Error bounds on the C–N midpoint density in fulminic acid

Fulminic acid, HCNO, is linear, in the order H–C–N–O along z. It has C–H = 1.07 Å, C–N = 1.17 Å and N–O = 1.20 Å. Ĥ is the Coulomb Hamiltonian of 16 electrons (6 more are frozen) in 11 orbitals: 4σ² 5σ² 6σ² 7σ² 1π⁴ 2π⁴ of Hartree–Fock (RHF) in cc-pVDZ, and the lowest 3 of the 5 virtual combinations closest to the STO-3G space. Its rounded integrals define a finite-basis problem, not the continuum one. Energies are in mEh, with totals counted from E(RHF) = −167.642 Eh. The Fock levels are 4σ −1514 (51% on O), 5σ −1224 (51% on N), 6σ −812 (52% on C), 7σ −726 (70% on O), 1π −675 (52% on N), 2π −401 (54% on O), 3π 266 (47% on C) and 8σ 402 (40% on C). Percentages are uncertified weights of orbitals on atoms and, below, of vectors in excitations i → a of the RHF determinant (only the largest are listed).

ψ is the lowest of 2377 ¹A₁ states (in C₂v), and A is the C–N midpoint density, the density of all electrons halfway between those nuclei (in a₀⁻³). Operators are projected on these states. Enclose ⟨A⟩ in ψ from the means E, a and standard deviations σ, Δ of Ĥ, A in trial states φ: configuration interaction truncated by excitation rank. A sharp floor under the second level may be used. Bounds are rounded outwards. Widths are taken from the printed bounds; other table entries, intermediate steps and diagnostics use unrounded values.

As an exception, ratios quoted in the text come from the printed numbers. Bounds on sin θ are rounded up, and the worst-case cos θ down.

The one-electron matrix of A has the rounded eigenvalues 0 (×10), 0.2307, and the frozen electrons add 0.0009. Filling the unrounded ones from either end with 8 pairs gives A₋ = 0 ≤ A ≤ A₊ = 0.463. Shell by shell, RHF gives 0.0009 (frozen electrons) + 2×0.0182 (4σ) + 2×0.1716 (5σ) + 2×0.0076 (6σ) + 2×0.0332 (7σ) ≈ 0.462. The determinant's Δ² = 2×0.00712² (5σ → 8σ) + 2×0.00313² (7σ → 8σ) + 2×0.00232² (4σ → 8σ) + 2×0.00149² (6σ → 8σ) ≈ 0.0117², and its σ² = 441² is 34% 2π² → 3π², 24% 1π² → 3π² and 9.2% 5σ 2π → 3π 8σ. The second ¹A₁ level (92% 2π → 3π), rounded down, is β = 190. A verified Cholesky factorization of Ĥ − β plus a rank-one term proves that only ψ lies below it (this step needs the whole matrix, and is not timed below).

Write ψ = φ cos θ + χ sin θ, with χ ⊥ φ. Any admixture of levels above β adds to the spread of φ's energy, so (Temple, Eckart) tan θ ≤ σ/(β − E), which for CISD is 168.1/(190 + 113.9): at worst, sin θ = 0.4841 and cos θ = 0.8750. If B ⪰ 0 has mean b in φ, Cauchy–Schwarz gives ⟨B⟩ ≥ ⟨ψ|B|φ⟩²/b ≥ (b cos θ − Δ sin θ)²/b for a positive bracket (Weinhold). Here a = 0.4603 and Δ = 0.02214. For B = A the bracket is 0.4603×0.8750 − 0.02214×0.4841 = 0.3920, so ⟨A⟩ ≥ 0.3920²/0.4603 ≈ 0.333. For B = 0.463 − A the bracket is 0.0027×0.8750 − 0.02214×0.4841 = −0.0084, which adds nothing to A₊.

The same steps for each trial state, with the milliseconds taken to find it, give:
φ | dimension | ms | E | σ | a | Δ | sin θ ≤ | lower | upper
RHF | 1 | <0.1 | 0.0 | 441 | 0.4618 | 0.0117 | 0.919 | 0.063 | A₊
CISD | 97 | 0.9 | −113.9 | 168 | 0.4603 | 0.0221 | 0.485 | 0.333 | A₊
CISDT | 449 | 10 | −119.2 | 122 | 0.4604 | 0.0220 | 0.367 | 0.383 | A₊
CISDTQ | 1281 | 230 | −125.1 | 28.1 | 0.4601 | 0.0236 | 0.0888 | 0.452 | A₊
CISDTQ5 | 2049 | 940 | −125.2 | 12.5 | 0.4601 | 0.0236 | 0.0396 | 0.4574 | 0.4617

The width at CISDTQ5 is 2.5 times 0.00172, the distance from RHF's 0.46178 to the uncertified true 0.46006.

Diagonalization (uncertified) gives E₀ = −125.28 and ⟨A⟩ = 0.46006, and locates the slack. For some of the trial states, the table compares the bound on sin θ that an exact E₀ would allow with the true value, and then shows what the error χ is made of and how much it changes ⟨A⟩:
φ | E − E₀ | Eckart's √((E − E₀)/(β − E₀)) | true sin θ | χ | unsigned cosine of χ and (A − a)φ | linear term, sin 2θ ⟨χ, Aφ⟩ | ⟨A⟩ − a
CISD | 11 | 0.19 | 0.079 | 43% quadruples | 0.029 | −0.00010 | −0.00028
CISDT | 6.0 | 0.14 | 0.055 | 90% quadruples | 0.058 | −0.00014 | −0.00030
CISDTQ | 0.20 | 0.026 | 0.0076 | 78% 5-fold excitations | 0.031 | −1.1×10⁻⁵ | −1.7×10⁻⁵
CISDTQ5 | 0.039 | 0.012 | 0.0032 | 98% 6-fold excitations | 0.021 | −3.2×10⁻⁶ | −4.7×10⁻⁶

At CISDT, the bound on sin θ is 6.7 times the truth: it allows for an error only 315 above E₀, while the root-mean-square excitation is 2230. For CISDT, (A − a)φ is 64% doubles and χ mainly quadruples, and taking the two as parallel overstates the linear term 17-fold.

With CISDTQ5's sin θ ≤ 0.0396, the same quantity at some other places is bounded too:
place | range | RHF | a | Δ | lower | upper
H–C | [0.001, 0.313] | 0.3024 | 0.3005 | 0.0418 | 0.2966 | 0.3036
N–O | [0, 0.532] | 0.518 | 0.517 | 0.0610 | 0.511 | 0.522

This proves the order H–C < C–N < N–O.

Varying C–H, with new orbitals, CISDTQ5 gives:
C–H | β − E | σ | sin θ ≤ | range | a | Δ | lower | upper
0.90 Å | 312 | 13.7 | 0.0439 | [0, 0.468] | 0.4603 | 0.0401 | 0.4558 | 0.4634
1.07 Å | 315 | 12.5 | 0.0396 | [0, 0.463] | 0.4601 | 0.0236 | 0.4574 | 0.4617
1.30 Å | 316 | 15.7 | 0.0497 | [0, 0.469] | 0.4593 | 0.0466 | 0.4535 | 0.4635
1.40 Å | 315 | 17.6 | 0.0556 | [0, 0.471] | 0.459 | 0.0513 | 0.451 | 0.464
1.70 Å | 315 | 23.2 | 0.0737 | [0, 0.472] | 0.457 | 0.0576 | 0.446 | 0.465